Four neutrons in the 0j15/2 shell with an attraction in J = 14 pairs alone: bounds on the lowest I = 7 level

Four neutrons occupy one j = 15/2 orbit, a finite basis of 16 states. In MeV,
H = −n₁₄,
where n_J counts the pairs of angular momentum J = 0, 2, …, 14. The lowest level thus has as many J = 14 pairs as its quantum numbers permit. Bound E, the lowest of the four levels with total spin I = 7.

Bounds are rounded outwards (lower ones down, upper ones up), and the certificate's collected terms down. Gaps and percentages come from the printed numbers.

⟨H⟩ depends only on the mean n_J ≥ 0, so minimizing it under any conditions that every state obeys bounds E from below. There are 4·3/2 = 6 pairs, so E ≥ 6·(−1) = −6. Written as a sum over pairs, I² fixes X = 6 n₂ + 20 n₄ + 42 n₆ + 72 n₈ + 110 n₁₀ + 156 n₁₂ + 210 n₁₄ at I(I + 1) + 4·2·j(j + 1) = 56 + 510 = 566. These sum rules give −2.70, at n₀ ≈ 3.30 and n₁₄ ≈ 2.70.

The square of the rank-k multipole operator (k = 2, …, 15) can't be negative. Recoupled into pairs, it is G_k = 4 + 2 Σ R_k(J) n_J ≥ 0, with R_k(J) = −16{15/2 15/2 J; 15/2 15/2 k} (a 6j symbol). With v particles unpaired (the seniority), the quasi-spin Casimir gives n₀ = (4 − v)(14 − v)/32. Only v = 4 occurs here, so n₀ = 0.

Of these 15 inequalities the minimum violates eight. Each step imposes the violated one that raises the bound most. Only the closest runners-up are named, and bounds come from the unrounded minima.
1. G₃ = 4 − (881790 n₀ + 642694 n₂ + 194470 n₄ − 236642 n₆ − 400722 n₈ − 164970 n₁₀ + 294294 n₁₂ + 248430 n₁₄)/440895 is −4.1 there. Imposing G₃ ≥ 0 gives E ≥ −2.43, at n₂ ≈ 1.04, n₄ ≈ 2.54 and n₁₄ ≈ 2.42. In its place, G₁₅ (which was −2.6) would give −2.54, G₅ (which was −5.0) would give −2.56 and n₀ ≤ 0 would give −2.60.
Now all 15 hold. For a certificate, subtract the conditions with rounded multipliers, collect terms, and give all 6 pairs the lowest coefficient:
H ≥ H − 0.0718 G₃ + 0.00522 (X − 566)
≥ −3.242 + 0.143 n₀ + 0.135 n₂ + 0.136 n₄ + 0.180 n₆ + 0.310 n₈ + 0.547 n₁₀ + 0.862 n₁₂ + 0.136 n₁₄
≥ −3.242 + 6·0.135 ≥ −2.44. The unrounded certificate, which isn't printed, proves the stronger −2.43.
Leaving out one group at a time, the linear program falls to −2.60 without the odd-rank G_k, and can spare seniority or the even-rank G_k.

Trial states in this sector bound E from above. One of greatest G₂, with n_J ≈ 0, 0.79, 0.76, 1.20, 0.35, 0.79, 1.13, 0.99, gives E ≤ −0.99. The best I = 7 vector in 61 determinants (70 ms), with n_J ≈ 0, 0.38, 0.82, 0.94, 0.93, 1.57, 0.32, 1.04, gives E ≤ −1.03. The best vector's excess of 1.41 MeV over −2.44 comes from the certificate's terms (multiplier times value in the unrounded state), led by 0.412·1.57 for n₁₀ (46%), 0.0718·4.23 for G₃ (22%), 0.727·0.325 for n₁₂ (17%), 0.175·0.934 for n₈ (12%) and 0.045·0.941 for n₆ (3%).

For O of the form a†a†a† (T1) or a†a†a (T2), the three-body terms of O†O + OO† ≥ 0 cancel, which leaves 40 matrix conditions on the n_J, of size ≤ 8. Step 1 violates eleven, above all T2 at rank 21/2. That one implies −46 n₀ − 32 n₂ − 14 n₄ + 76 n₆ + 83 n₈ + 55 n₁₀ + 30 n₁₂ + 4 n₁₄ ≥ 0, where step 1 has −59, and this cut alone gives −2.39. With all 40, a minimum (uncertified) has n_J ≈ 0, 1.43, 1.20, 1.04, 0.00, 0.00, 0.00, 2.33.
conditions | E ≥ | gap | time
sum rules | −2.70 | 167% | <1 ms
linear program | −2.43 | 140% | 2 ms
+ T1 | −2.43 | 140% | 30 ms
+ T2 | −2.34 | 131% | 80 ms
Gaps to the upper bound are shares of the 1 MeV spread of the pair energies. So −2.34 ≤ E ≤ −1.03 MeV, with the lower bound from the T2 row, whose own certificate isn't printed.

Adding ⟨H⟩ ≤ −1.03 and extremizing each n_J encloses its mean in the true lowest state.
J | linear program | + T1, T2
0 | 0.00 to 0.00 | 0.00 to 0.00
2 | 0.00 to 2.54 | 0.00 to 2.00
4 | 0.00 to 3.46 | 0.00 to 2.67
6 | 0.00 to 3.77 | 0.00 to 3.06
8 | 0.00 to 4.85 | 0.00 to 3.65
10 | 0.00 to 3.08 | 0.00 to 2.77
12 | 0.00 to 1.93 | 0.00 to 1.81
14 | 1.03 to 2.43 | 1.03 to 2.34